Closed-form bounds for a benzenoid C₂₆H₁₄ hydrocarbon of seven rings in the Hubbard model

The molecule is C₂₆H₁₄, with the SMILES c1ccc2c(c1)c1ccc3cccc4c5cccc6ccc2c(c65)c1c34. Its 26 carbons, numbered in that order, have one π orbital each, and the 32 bonds are 1–2–3–4–5–6, 7–8–…–24, 25–26, 1–6, 4–22, 5–7, 7–25, 10–26, 14–26, 15–24, 19–24 and 23–25. The Hamiltonian is H = −t Σ hᵢⱼ + U Σ nᵢ↑nᵢ↓, where hᵢⱼ = Σσ (c†ᵢσ cⱼσ + h.c.) hops along a bond. Here t = 1 and U = 12, so energies are in units of t.

We bracket E₀, the lowest energy of this finite lattice model with 26 π electrons, from the bond graph and its spectrum. Working figures are rounded, while bounds come from interval arithmetic.

Bounds are rounded outwards (lower ones down, upper ones up), and working figures to the nearest. Gaps and percentages come from the printed bounds, and a percentage after “at least” is rounded down.

The graph is bipartite, with the 13 atoms 1, 3, 5, 8, 10, 12, 14, 16, 18, 20, 22, 24 and 25 on one sublattice and 13 on the other, so by Lieb's theorem the ground state has spin 0. Its adjacency matrix A has no zero eigenvalues, and the eigenvalues are ±x, where y = x² solves y¹³ − 32y¹² + 446y¹¹ − … − 529 = 0. So x = 2.66982, 2.26317, 2.20343, 1.77794, 1.65495, 1.59397, 1.25148, 1.20699, 1 (twice), 0.85351, 0.74565 and 0.38316. Dropping the repulsion gives E₀ ≥ −2Σx ≥ −37.209.

At half filling the repulsion equals 6Σ(nᵢ − 1)². Shared equally among each atom's bonds, it leaves 32 dimers, whose lowest states are singlets at w/2 − √(w²/4 + 4), with w the mean of 12/degree over the two ends.

degrees | bonds | w | energy ≥
2 and 2 | 9 | 6 | −0.6056
2 and 3 | 10 | 5 | −0.7016
3 and 3 | 13 | 4 | −0.8285

These add up to −23.2369. Give each atom all of its repulsion and half of each hop. Its d neighbours act as one orbital with hopping √d/2, so that star's lowest energy is 3 − √(9 + d). With 14 of degree 2 and 12 of degree 3, E₀ ≥ −14×0.3167 − 12×0.4642 = −10.0042.

Langer and Mattis's bound splits H − 78 by spin, into two copies of Tσ + 3Σsᵢ(nᵢσ − ½), where Tσ is one spin's hopping and sᵢ = 2nᵢ,−σ − 1 = ±1 is conserved. With s the diagonal matrix of those signs, each is at least −½tr√(A² + 9 − 3(As + sA)). Changing sign on one sublattice reverses only the last term, so by concavity it can be dropped:
E₀ ≥ 78 − tr√(A² + 9) ≈ 78 − 2(4.0160 + 3.7579 + 3.7222 + 3.4873 + 3.4262 + 3.3972 + 3.2506 + 3.2337 + 2×3.1623 + 3.1191 + 3.0913 + 3.0244) = −9.7010, and the certified bound is E₀ ≥ −9.701.

For upper bounds, let the two spins fill the negative levels of −A with opposite staggered potentials ±Δ. At Δ = 5.8, with ω = √(x² + Δ²), each eigenvalue ±x contributes −x²/ω to the hopping energy and Δ/ω to the total staggered moment.

x | eigenvalues | ω | x²/ω | Δ/ω
2.66982 | 2 | 6.3850 | 1.1164 | 0.9084
2.26317 | 2 | 6.2259 | 0.8227 | 0.9316
2.20343 | 2 | 6.2044 | 0.7825 | 0.9348
1.77794 | 2 | 6.0664 | 0.5211 | 0.9561
1.65495 | 2 | 6.0315 | 0.4541 | 0.9616
1.59397 | 2 | 6.0150 | 0.4224 | 0.9643
1.25148 | 2 | 5.9335 | 0.2640 | 0.9775
1.20699 | 2 | 5.9243 | 0.2459 | 0.9790
1.00000 | 4 | 5.8856 | 0.1699 | 0.9855
0.85351 | 2 | 5.8625 | 0.1243 | 0.9893
0.74565 | 2 | 5.8477 | 0.0951 | 0.9918
0.38316 | 2 | 5.8126 | 0.0253 | 0.9978

The hopping energy is −10.4272, and the moment per atom is m = 0.96640. Each atom's double occupancy is (1 − mᵢ²)/4, and uneven moments only lower the total, so this spin-density wave's repulsion is at most 78(1 − m²) ≈ 5.1535, and E₀ ≤ −5.273. A self-consistent unrestricted determinant reaches −5.276.

A product of singlets puts the six-electron ground state on the hexagons {1, 2, 3, 4, 5, 6}, {7, 8, 9, 10, 25, 26} and {15, 16, 17, 18, 19, 24} (at most −1.3998 each) and the two-electron one on 11–12, 13–14, 20–21 and 22–23 (6 − √40 = −0.3246 each). The other 10 bonds average to zero, so E₀ ≤ −5.497.

With the product of singlets, −9.701 ≤ E₀ ≤ −5.497, a gap of 76% of that state's binding energy from separate atoms. A matrix-product state of bond dimension 200 reaches −6.756, so at least 29% of that gap is on the upper side. The ground state is also a trial state at any other U′, with energy E₀ + (U′ − 12)D, where D = Σ⟨nᵢ↑nᵢ↓⟩. Langer and Mattis's bound is −15.427 at U′ = 6.5 and −4.332 at U′ = 29, so (−4.332 + 6.756)/17 ≤ D ≤ (−6.756 + 15.427)/5.5. The mean double occupancy D/26 therefore lies between 0.005 and 0.061.